Bound states of a waveguide link with two leads

← A · B ·
· C D E F
G H I J ·
K · · L M
· · · · ↓

A to M are unit squares. Each arrow continues its row or column to infinity. With hard walls, bound the eigenvalues λₙ of −∇² below the continuum.

Bounds are rounded outwards (lower ones down, upper ones up). Gaps and binding energies come from the printed numbers.

The leads are 1 wide, so the continuum's edge is π² = 9.869604. Hersch's method gives each shared border its own number p, and adds p∫ψ² over that border to the energy on one side and −p∫ψ² on the other, which changes nothing in total. Each piece then separates into intervals with these Robin coefficients at their ends (∞ at walls), and λ₁ is at least the lowest piece's level. The table gives each interval's two coefficients and its ground state, with rounded constants and coordinates measured within the piece, and adds up the exact levels, each rounded down.

piece | x ends: ground state | y ends: ground state | level ≥
A | (2.64, ∞): sin(2.40(1−x)) | (−1.81, ∞): sinh(1.69(1−y)) | 5.77 − 2.86 = 2.91
B | (∞, ∞): sin(πx) | (−2.66, ∞): sinh(2.63(1−y)) | 9.86 − 6.94 = 2.92
C | (∞, −0.21): sin(1.42x) | (−0.15, 1.81): sin(0.935(1−y) + 0.48) | 2.02 + 0.87 = 2.89
D | (0.21, 0.1): cos(0.547x − 0.37) | (0.07, ∞): sin(1.61(1−y)) | 0.29 + 2.60 = 2.89
E | (−0.1, 2.66): sin(1.09(1−x) + 0.39) | (0.27, 2.66): sin(1.31(1−y) + 0.46) | 1.18 + 1.72 = 2.90
F | (−2.66, ∞): sinh(2.63(1−x)) | (∞, ∞): sin(πy) | −6.94 + 9.86 = 2.92
G | (∞, −1.81): sinh(1.69x) | (2.66, ∞): sin(2.41(1−y)) | −2.86 + 5.78 = 2.92
H | (1.81, −0.57): sin(0.383x + 0.21) | (∞, 0.15): sin(1.66y) | 0.14 + 2.75 = 2.89
I | (0.57, 0.09): cos(0.761x − 0.64) | (∞, −0.07): sin(1.52y) | 0.57 + 2.32 = 2.89
J | (−0.09, ∞): sin(1.51(1−x)) | (1.63, −0.27): sin(0.790y + 0.45) | 2.28 + 0.62 = 2.90
K | (∞, ∞): sin(πx) | (∞, −2.66): sinh(2.63y) | 9.86 − 6.94 = 2.92
L | (∞, 1.81): sin(2.25x) | (∞, −1.63): sinh(1.46y) | 5.05 − 2.15 = 2.90
M | (−1.81, ∞): sinh(1.69(1−x)) | (2.64, ∞): sin(2.40(1−y)) | −2.86 + 5.77 = 2.91

The leads at A and M, with p = −2.64, have π² − 2.64² ≥ 2.90. So λ₁ ≥ 2.89.

Cutting off a lead 1.5 widths down with a Robin wall of coefficient κ leaves a tail that costs at least its threshold minus κ². So λₙ is at least the smaller of that and the cut region's n-th level, which finite elements bound by Lehmann–Goerisch. The same functions, with tails that decay at the rate κ, give upper bounds. Binding is the edge minus the upper bound.

n | κ | lower | upper | binding/edge | gap/binding
1 | 2.587 | 3.17064 | 3.17067 | 67.9% | 0.00045%
2 | 2.078 | 5.54962 | 5.54969 | 43.8% | 0.0016%
3 | 1.339 | 8.07498 | 8.07566 | 18.2% | 0.038%
4 | 1.05 | 8.76611 | 8.76648 | 11.2% | 0.034%
5 | 0.9979 | 8.87294 | 8.87341 | 10.1% | 0.047%
6 | 0.3986 | 9.71025 | 9.71057 | 1.61% | 0.20%

Neumann cuts at the arrows' tails leave level 7 at or above 11.09, so exactly six levels lie below the edge. The maps give the trial probabilities in percent (uncertified), with the sign of ψ, or ± where both signs matter.

n = 1, with under 1% in the leads:
 · <1  ·  1  ·
 · 10 27 15 <1
<1  9 26 12  ·
<1  ·  · <1 <1

n = 2, with under 1% in the leads:
  ·  −1   ·  +2   ·
  · −20  ±7 +25  +2
 −2 −20  ±6 +14   ·
 <1   ·   ·  +1  <1

n = 3, with 4% in the leads:
  ·  −1   ·  −4   ·
  ·  −3  −3 −20  −3
 <1  <1  +8 +18   ·
 <1   ·   · +22 +14

n = 4, with 13% in the leads:
  · +17   ·  +2   ·
  · +13  ±2  +7  +2
 +1  ±1 −11  ±2   ·
 <1   ·   · +12 +17

n = 5, with 5% in the leads:
  · −11   ·  +1   ·
  ·  ±7  −6  +6  +2
+29 +25  ±2  <1   ·
 +6   ·   ·  <1  <1

n = 6, with 40% in the leads:
  · +11   ·  −1   ·
  ·  ±2  −6  ±2  <1
 +7  ±2  ±3 +11   ·
 +2   ·   ·  ±2 −11